Is there a gap in a weighted Fredkin chain?

Each site of an infinite chain has the states |u⟩, |d⟩, and H = Σhᵢ, where hᵢ acts on 3 consecutive sites as P₁ + P₂ + P₃, with orthogonal projectors on
P₁: 2|udu⟩ − 3|uud⟩
P₂: 2|dud⟩ − 3|udd⟩
P₃: the span of |duu⟩, |ddu⟩
Bound Δ, the infimum of the positive spectrum over all finite defects and domain walls between zero-energy states.

All bounds are rounded outwards (lower ones down, upper ones up). The percentage width comes from the printed bounds, as does the percentage after “at least”, which is rounded down.

The moves conserve the count N(d). Up to period 3, the repeating patterns on which no term acts are u and d.

Upper bounds. H maps a finite defect in such patterns only to other shapes and positions of it, and any positive level among these is at least Δ (z is the Bloch phase per step, tried at ±1). A search of hundreds of defects for low levels gave these examples:
- …ddd uuu… cannot move. On it H = 2.
- …uuu d uuu… only hops, in steps of 1. On it 13H = 26 − 6z − 6z⁻¹. At z = 1 this is 14/13.
- …uuu ddd… reaches more than 1000 shapes. Keeping 3, 10, 40, 200, 1000 of them, always adding the narrowest neighbour (widths up to 3, 5, 7, 9, 11), and minimizing ⟨H²⟩/⟨H⟩, which ignores zero modes, gives Δ ≤ 0.812, 0.6298, 0.62513, 0.62507, 0.62507.

On 4 sites, h₁+h₂ splits the strings on which it acts into connected classes:
uuud uudu uduu (and 1 more with this spectrum): [[9,−6,0], [−6,13,−6], [0,−6,17]]/13, characteristic polynomial (x − 1)(169x² − 338x + 81), eigenvalues (13 − 2√22)/13, 1, (13 + 2√22)/13
uudd udud: [[18,−12], [−12,8]]/13, eigenvalues 0, 2
uddu duud dudu: [[22,0,−6], [0,22,−6], [−6,−6,8]]/13, eigenvalues 4/13, 22/13, 2
duuu (and 1 more with this spectrum): 1
dduu: 2

On 5 sites, h₁+h₂+h₃ has these classes:
uuuud uuudu uuduu uduuu (and 1 more with this spectrum): [[9,−6,0,0], [−6,13,−6,0], [0,−6,26,−6], [0,0,−6,17]]/13, characteristic polynomial (x − 1)(169x³ − 676x² + 721x − 162), eigenvalues 0.306, 1, 1.32, 2.37
uuudd uudud uuddu uduud ududu (and 1 more with this spectrum): [[18,−12,0,0,0], [−12,17,0,−6,0], [0,0,31,0,−12], [0,−6,0,26,−6], [0,0,−12,−6,12]]/13, eigenvalues 0.280, 0.447, 1.89, 2.49, …
udduu duuud duudu duduu (and 1 more with this spectrum): [[35,0,0,−6], [0,22,−6,0], [0,−6,26,−6], [−6,0,−6,21]]/13, characteristic polynomial 2197x⁴ − 17576x³ + 50531x² − 61516x + 26688, eigenvalues 1.09, 1.58, 2.42, 2.91
duuuu (and 1 more with this spectrum): 1
dduuu (and 1 more with this spectrum): 2

A short certificate, checked exactly, is M = 0.37{h₁,h₂} + 0.25{h₂,h₃} + 0.38{h₃,h₄} + 0.5{h₁,h₃} + 0.5{h₂,h₄} + {h₁,h₄} + ΣᵢΣ_P aᵢ(P) Pᵢ ≥ 0, where h = ΣP:
projector | a₁, a₂, a₃, a₄ | 1 − Σa
P₁ | −0.05, 0.25, 0.3, 0.2 | 0.3
P₂ | 0.15, 0.31, 0.25, −0.01 | 0.3
P₃ | 0.06, 0.3, 0.3, 0.04 | 0.3
The anticommutators have total weight 1 at each distance up to 3, as in H², and farther terms commute and have products ≥ 0. So the translates of M add up to at most H² − 0.3H, and Δ ≥ 0.3.

Lower bounds. Let εₘ be the least nonzero level of m consecutive terms with open ends. Terms more than 2 apart commute, so their products are ≥ 0, and ‖h‖ ≤ 1. Squaring the block and adding its translates, as Knabe did, then gives Δ ≥ (mεₘ − 2²)/(m − 2), which no length below makes positive. More flexibly, a semidefinite program makes Σᵢⱼhᵢhⱼ/(m − |i − j|) − γΣhᵢ/m + Y⊗1 − 1⊗Y ≥ 0 on the block, where Y acts on the excited states of m − 1 terms, within each class of strings that they connect. Over all translates Y cancels and only distant products are missing, so H² ≥ γH and Δ ≥ γ.
m | largest matrix | εₘ ≥ | in the class of | unknowns in Y | γ | seconds
3 | 5 | 0.2795 | uuudd | 22 | 0.119 | 0.05
4 | 9 | 0.3080 | uuuuud | 74 | 0.570 | 0.08
5 | 14 | 0.3082 | uuuuuud | 230 | 0.584 | 0.1
6 | 28 | 0.3082 | uuuuuuud | 762 | 0.6218 | 0.4
7 | 48 | 0.3082 | uuuuuuuud | 2576 | 0.62462 | 4
8 | 90 | 0.3082 | uuuuuuuuud | – | not run | 0.09
9 | 165 | 0.3082 | uuuuuuuuuud | – | not run | 0.2

What mattered at m = 6. Each version of that inequality is limited by a worst block state (uncertified), whose products at distance 0, 1, … add up to about the best γ, in units of its energy. With Y = 0 it has 5, 7, 38, 38, 7, 5% of its energy on successive terms (averaged over degenerate states), whereas Y forces equal shares.
version | % of its energy in the leading parts of h | products by distance | γ
Y = 0 | P₁: 46.4, P₂: 46.4, P₃: 7.2 | 1.000, −0.499, −0.354, 0.039, 0.003, 0.0002 | 0.188
no products beyond distance 2 | P₁: 46, P₂: 46, P₃: 8 | 1.000, −0.549, −0.243 | 0.207
full | P₁: 45, P₂: 45, P₃: 10 | 1.000, −0.503, −0.248, 0.336, 0.012, 0.025 | 0.6218

So 0.62462 ≤ Δ ≤ 0.62507, a width of 0.072% of the upper bound. The level ε₉ ≤ 0.3083, with 18, 29, 3, <1, ≈0, <1, 3, 29, 18% of its energy on successive terms (averaged over its degenerate states), lies at least 50% below Δ: the ends put it inside the bulk gap.